Building the Kantorovich potential of four electrons on 9 sites of a face-centred cubic lattice

A finite lattice model has four electrons, at most one per site. With coordinates in units of 1/√2, the sites are A (1,0,0), B (0,1,0), C (2,1,0), D (0,0,1), E (2,0,1), F (1,1,1), G (0,2,1), H (1,0,2), J (0,1,2). The screened pair energy 120 exp(−r/3)/r is rounded to w = 86, 53, 39, 31 at squared distances r² = 1, 2, 3, 4. The mean occupations are ρ = A 0.5, B 0.45, C 0.35, D 0.5, E 0.4, F 0.65, G 0.35, H 0.4, J 0.4. A plan is a mixture of configurations (lists of occupied sites) with these means, and V is the least mean repulsion of any plan. No quantum state with these occupations has less.

The pair energies are
   B  C  D  E  F  G  H  J
A 86 86 86 86 86 39 53 39
B    53 86 39 86 86 39 53
C       39 86 86 39 39 31
D          53 86 53 86 86
E             86 31 86 39
F                86 86 86
G                   39 86
H                      86

Given any potential u on the sites, call a configuration's repulsion minus its sum of u its net energy. If c is the lowest of the 126 net energies, averaging gives V ≥ c + Σ u_i ρ_i. Start from the Fermi–Amaldi potential, 3/4 of Σ_{j≠i} w_ij ρ_j, rounded: u = A 189, B 182, C 164, D 195, E 175, F 216, G 162, H 179, J 175. The lowest is CDGH, with c = 295 − 164 − 195 − 162 − 179 = −405, so V ≥ −405 + 740 = 335.

If every lowest configuration has at most k electrons in a set S, but ρ(S) > k, raising u on S by δ gains δ(ρ(S) − k), until a fuller configuration ties. Each step scans many sets for an S with a large gain. It lists the configurations that are lowest, then one that ties with them soonest and its present net energy. A site written twice counts double, and is raised by 2δ.
1. S = F has ρ = 0.65 but gets none from CDGH. BEFJ has 1 there, at 389 − 182 − 175 − 216 − 175 = −359, so δ = 46. Now u = (189, 182, 164, 195, 175, 262, 162, 179, 175), c = −405, V ≥ 364.9.
2. S = ABD has ρ = 1.45 but gets 1 from BEFJ, CDGH. ABEJ has 2 there, at 342 − 189 − 182 − 175 − 175 = −379, so δ = 26. Now u = (215, 208, 164, 221, 175, 262, 162, 179, 175), c = −431, V ≥ 376.6.
3. S = ACDEFHJ has ρ = 3.2 but gets 3 from ABEJ, BEFJ, CDGH. ACDJ has 4 there, at 367 − 215 − 164 − 221 − 175 = −408, so δ = 23. Now u = (238, 208, 187, 244, 198, 285, 162, 202, 198), c = −500, V ≥ 381.2.
4. S = ABCFG has ρ = 2.3 but gets 2 from ABEJ, ACDJ, BEFJ, CDFJ, CDGH. AFGH has 3 there, at 389 − 238 − 285 − 162 − 202 = −498, so δ = 2. Now u = (240, 210, 189, 244, 198, 287, 164, 202, 198), c = −504, V ≥ 381.8.
5. S = ABCDEFH has ρ = 3.25 but gets 3 from ABEJ, ACDJ, AFGH, BEFJ, CDFJ, CDGH. ABFH has 4 there, at 436 − 240 − 210 − 287 − 202 = −503, so δ = 1. Now u = (241, 211, 190, 245, 199, 288, 164, 203, 198), c = −507, V ≥ 382.05.
6. S = ABCCEFG has ρ = 3.05 but gets 3 from ABEJ, ABFH, ACDJ, AFGH, BCDH, BDEF, BEFJ, CDFJ, CDGH. ACFJ has 4 there, at 414 − 241 − 190 − 288 − 198 = −503, so δ = 4. Now u = (245, 215, 198, 245, 203, 292, 168, 203, 198), c = −519, V ≥ 382.25.

The lowest configurations can now be mixed into ρ, and such a plan attains the bound:
probability | configuration | repulsion | sum of u
0.25 | AFGH | 86 + 39 + 53 + 86 + 86 + 39 = 389 | 908
0.2 | ABEJ | 86 + 86 + 39 + 39 + 53 + 39 = 342 | 861
0.2 | BDEF | 86 + 39 + 86 + 53 + 86 + 86 = 436 | 955
0.2 | CDFJ | 39 + 86 + 31 + 86 + 86 + 86 = 414 | 933
0.05 | ACGH | 86 + 39 + 53 + 39 + 39 + 39 = 295 | 814
0.05 | BCDH | 53 + 86 + 39 + 39 + 39 + 86 = 342 | 861
0.05 | CDGH | 39 + 39 + 39 + 53 + 86 + 39 = 295 | 814
Hence V = 0.25·389 + 0.2·342 + 0.2·436 + 0.2·414 + 0.05·295 + 0.05·342 + 0.05·295 = 382.25, which is 111.48 below the mean field, Σ_{i<j} w_ij ρ_i ρ_j = 493.73. Relative to that 111.48, the gap was 42% initially, 16% after step 1, 0.94% after step 3 and 0.18% after step 5.